H₂⁺ at a bond length of 10 in a spheroidal cavity, lowest πu state: a short moment bootstrap, with its complete proof

An electron moves around two fixed nuclei on the z axis: A, of charge 1, at z = −5, and B, of charge 1, at z = 5. Its distances are a from A and b from B. A hard wall confines it to a + b ≤ 30. E is the lowest level with angular momentum 1 about the z axis. In atomic units, without the constant Coulomb energy between A and B,
  H = −∇²/2 + V, with V = −1/a − 1/b.
A large variational calculation gives E ≈ −0.232436 (computed). The task is to bound E from both sides without a basis set, by a proof that can be checked by hand.

Use the prolate spheroidal coordinates λ = (a + b)/10 and μ = (a − b)/10, and let p = λ² − μ², so that 1 ≤ λ ≤ 3, −1 ≤ μ ≤ 1 and V = −2λ/(5p). The lowest state is unique and has no nodes beyond those that its symmetry forces, so it is χ times a function of λ and μ that is even in μ, where χ = x + iy. As ∇²χ = 0, ∇²(χf) = χΔf, where Δf = ∇²f + 2∇χ·∇f/χ. Then
  |∇λ|² = (λ² − 1)/(25p), |∇μ|² = (1 − μ²)/(25p), ∇λ·∇μ = 0, Δλ = 4λ/(25p), Δμ = −4μ/(25p).

Let ψ be the lowest state, ⟨X⟩ the mean of X with weight |ψ|², and g = ∇ ln(ψ/χ). For any function f, ⟨f(H − E)⟩ = 0, which after integrating by parts reads
  ⟨f|g|²/2 + f(V − E) − Δf/4⟩ = 0.
For any vector field Y, integrating by parts gives
  ⟨Y·g + div Y/2⟩ = 0,
where div includes the weight |χ|², so that div(h∇v) = ∇h·∇v + hΔv. Here Y and ∇f must stay bounded near the charges, have no jumps, and grow at most like a power, so that no boundary term is left. The bootstrap keeps a few of these identities, forgets that they come from a wave function, and allows any probability distribution of the configuration and of g that satisfies them. The bound is the lowest energy of any allowed distribution. An identity that this distribution already satisfies can't improve it alone. One that it violates may not either, if other distributions tie with it. To prove a bound, add the identities with multipliers, so that f and Y become sums. Completing the square in g gives
  ⟨f(V − E) − Δf/4 + div Y/2 − |Y|²/(2f)⟩ ≤ 0, provided that f ≥ 0.
So if the function in these brackets is nowhere negative with E₀ in place of E, then (E − E₀)⟨f⟩ ≥ 0, and E ≥ E₀. “Proved” means that this was verified rigorously for all configurations by Bernstein subdivision. Proved bounds are rounded outwards. Limits are for ε → 0⁺, and a vanishing probability can still add to a mean that is large there. The distributions are rounded, so they meet even the kept identities only to within about 3% of their terms.

Each round scans a list of 15 simple identities for single additions, taking each f with its matching Y. It also looks for groups, by adding all the identities up to some degree and, if they gain, dropping the least useful in turn. It sets aside additions that gain too little, are numerically doubtful, or would make more than 7 identities in all. Of the rest it keeps the one with the largest estimate of ln(old gap/new gap)/(n + 1), even if another has a better bound. Here n is the number of identities added, and the gap is to the computed E. Any other additions shown are picked afterwards, and only if their bounds are worse and don't nearly tie. The tests on the distributions also come afterwards, and play no part in the choice.

Start with (1) and (2):
  (1) f = 1: ⟨|g|²⟩/2 − 2⟨λ/p⟩/5 − E = 0.
  (2) Y = ∇λ: ⟨∇λ·g⟩ + 2⟨λ/p⟩/25 = 0.
With f = 1 and Y = 5∇λ, E ≥ −0.5 is proved.
The allowed distribution with the lowest energy is about this one (computed), which no wave function has:
  probability 1 at λ = 3, μ = 1 (at the wall, on the axis, 10 from B), with g = −5∇λ
  probability 4.3ε at λ = 1 + ε, μ = 1 (at B), with g = −5∇λ

Round 1. Some of the candidate identities, tested on this distribution with E = −0.5:
  (3) Y = μ∇μ: ⟨μ∇μ·g⟩ + ⟨1/p⟩/50 − ⟨μ²/p⟩/10 = 0.
    Here the left side is 0 + 0.046 − 0.228 ≈ −0.182.
  (4) f = μ²: ⟨μ²|g|²⟩/2 − ⟨1/p⟩/50 + ⟨μ²/p⟩/10 − 2⟨λμ²/p⟩/5 − E⟨μ²⟩ = 0.
    Here the left side is 0.50 − 0.05 + 0.23 − 1.01 + 0.50 ≈ 0.17.
  (5) Y = μ²∇λ: ⟨μ²∇λ·g⟩ + 2⟨λμ²/p⟩/25 = 0.
    Here the left side is −0.200 + 0.202 ≈ 0.002.
  (6) Y = λ²∇λ: ⟨λ²∇λ·g⟩ + 3⟨λ³/p⟩/25 − ⟨λ/p⟩/25 = 0.
    Here the left side is −1.80 + 0.66 − 0.10 ≈ −1.24.
Adding identities to those kept so far would give (computed):
  (3): E ≥ −0.242
  (4) and (5): E ≥ −0.363
  (6): no gain (meaning under about 1% of what is left to gain)
  (5): no gain
Keep (3). With f = 1 and Y = 3.05∇λ − 2.5μ∇μ, E ≥ −0.2421 is proved.
The allowed distribution with the lowest energy is about this one (computed), which no wave function has:
  probability 1 at λ = 1.381, μ = 0.67 (3.6 from B), with g = −3.05∇λ + 1.68∇μ

Round 2. Some of the candidate identities, tested on this distribution with E = −0.2421:
  (7) f = λ: ⟨λ|g|²⟩/2 − ⟨λ/p⟩/25 − 2⟨λ²/p⟩/5 − E⟨λ⟩ = 0.
    Here the left side is 0.189 − 0.038 − 0.523 + 0.334 ≈ −0.038.
  (8) Y = λ∇λ: ⟨λ∇λ·g⟩ + ⟨λ²/p⟩/10 − ⟨1/p⟩/50 = 0.
    Here the left side is −0.105 + 0.131 − 0.014 ≈ 0.012.
  (9) Y = μ³∇μ: ⟨μ³∇μ·g⟩ + 3⟨μ²/p⟩/50 − 7⟨μ⁴/p⟩/50 = 0.
    Here the left side is 0.0076 + 0.0185 − 0.0193 ≈ 0.0068.
Adding identities to those kept so far would give (computed):
  (7) and (8): E ≥ −0.2404
  (9): E ≥ −0.2370
  (8): E ≥ −0.2405
Keep (9). With f = 1 and Y = 3∇λ + (0.8μ³ − 2.92μ)∇μ, E ≥ −0.2371 is proved.
The allowed distribution with the lowest energy is about this one (computed), which no wave function has:
  probability 0.919 at λ = 1.389, μ = 0.55 (4.2 from B), with g = −3∇λ + 1.47∇μ
  probability 0.081 at λ = 1.39, μ = 1 (on the axis, 2.0 from B), with g = −3∇λ + 2.12∇μ

Round 3. Some of the candidate identities, tested on this distribution with E = −0.2371:
  (8) as above.
    Here the left side is −0.101 + 0.126 − 0.013 ≈ 0.012.
  (10) f = λ²: ⟨λ²|g|²⟩/2 + ⟨1/p⟩/50 − ⟨λ²/p⟩/10 − 2⟨λ³/p⟩/5 − E⟨λ²⟩ = 0.
    Here the left side is 0.243 + 0.013 − 0.126 − 0.699 + 0.457 ≈ −0.112.
  (6) as above.
    Here the left side is −0.140 + 0.210 − 0.036 ≈ 0.034.
Adding identities to those kept so far would give (computed):
  (8): E ≥ −0.2355
  (6) and (10): E ≥ −0.2359
Keep (8). The optimum is near f = 1 and Y = (2.82 + 0.129λ)∇λ + (0.832μ³ − 2.94μ)∇μ.
The search goes on, and adds identities in one more round. A short proof is then sought for each round in turn, from the last back, and this is the latest round that gives one. The best bound proved along the way, by Bernstein subdivision, is E ≥ −0.23425, with f = 1 − 0.286μ⁴ and Y = (2.826 + 0.12λ − 0.9μ⁴)∇λ + (μ³ − 3.116μ)∇μ.

For a short proof, settle for E₀ = −0.236. Try larger and larger scales for the multipliers, rounding them to whole numbers one at a time and optimizing the rest again. The shortest proof found has f = 45 and Y = (126 + 6λ)∇λ + (38μ³ − 133μ)∇μ. Then
  Δf = 0
  div Y = −(139 − 504λ − 30λ² − 779μ² + 266μ⁴)/(25p)
  |Y|² = (126 + 6λ)²(λ² − 1)/(25p) + (1 − μ²)(38μ³ − 133μ)²/(25p)
  U = f(V − E₀) − Δf/4 + div Y/2 = −0.02(139 + 396λ − 531p − 30λ² − 779μ² + 266μ⁴)/p
No term of f is negative, so it remains to show that 2fU ≥ |Y|². Multiply by D = 25(λ² − μ²), which is positive:
  2DU = −139 − 396λ + 561λ² + 248μ² − 266μ⁴
  D|Y|² = −15876 − 1512λ + 15840λ² + 17689μ² + 1512λ³ + 36λ⁴ − 27797μ⁴ + 11552μ⁶ − 1444μ⁸
  N = D(2fU − |Y|²) = 9621 − 16308λ + 9405λ² − 6529μ² − 1512λ³ − 36λ⁴ + 15827μ⁴ − 11552μ⁶ + 1444μ⁸
Using the symmetry, put λ = 1 + 2v, with 0 ≤ μ ≤ 1 and 0 ≤ v ≤ 1. Then
  N = 1170 − 4356v − 6529μ² + 18612v² − 13248v³ + 15827μ⁴ − 576v⁴ − 11552μ⁶ + 1444μ⁸
    Its terms come closest to cancelling near v = 0.14, μ² = 1, so try simple squares, including some that are small there, and choose among them by linear programming:
    = 20(1 − 7v)²(1 − v)(15 + v) + 48(1 − μ²)(4 − 13μ²)² + 100(1 − 3μ²)²(1 − μ²)² + 520μ⁴(1 − μ²)² + 2 + 124v + 31μ² + 12v² + 192v³ + 3μ⁴ + 404v⁴ + 24μ⁸
In the final forms, every term is a product of squares and of factors that are nonnegative in the allowed ranges, so N ≥ 0 everywhere, and E ≥ −0.236.

For an upper bound, try ψ = χP, with P equal to (3 − λ) times a polynomial. With the parameters optimized (computed), a constant polynomial gives −0.16579. Add up to three more terms, one at a time, for as long as each closes at least 5% of the gap to the computed E and leaves the working short.
For the first of them, seven candidates are tried. The best, and a few of those that do clearly worse, would give:
  λ²μ²: −0.16753
  λ²: −0.19595
  μ²: −0.16811
  λ: −0.20245
Keep λ.
The other six are tried for the next term, and are listed in the same way:
  λ²: −0.21822
  λμ²: −0.20371
  μ²: −0.20489
  λ³: −0.21660
  λ²μ²: −0.20344
Keep λ².
The other five are tried for the next term, and are listed in the same way:
  λμ²: −0.21934
  λ³: −0.22214
  λ²μ²: −0.21873
  μ²: −0.22058
  μ⁴: −0.22026
Keep λ³.

Take S = 0 and P = (3 − λ)(33 − 38λ + 15λ² − 2λ³). By the variational principle E ≤ ⟨WP² + |∇P|²/2⟩/⟨P²⟩, where ⟨X⟩ is now the mean of X with weight |χ|². Here
  W = V + ΔS/2 − |∇S|²/2 = −2λ/(5p)
  P² = 9801 − 29106λ + 38043λ² − 28560λ³ + 13459λ⁴ − 4074λ⁵ + 773λ⁶ − 84λ⁷ + 4λ⁸
  |∇P|²/2 = −(21609 − 48804λ + 24469λ² + 25536λ³ − 39453λ⁴ + 22260λ⁵ − 6561λ⁶ + 1008λ⁷ − 64λ⁸)/(50p)
The volume element times |χ|² is proportional to (1 − μ²)(λ² − 1)(λ² − μ²), with μ from 0 to 1 and λ from 1 to 3. Every integrand is then a polynomial.
With the exact means, ⟨P²⟩ ≈ 1.07883 and ⟨WP² + |∇P|²/2⟩ ≈ −0.239557, which proves E ≤ −0.22205.

Together, −0.236 ≤ E ≤ −0.22205, a window of 0.01395.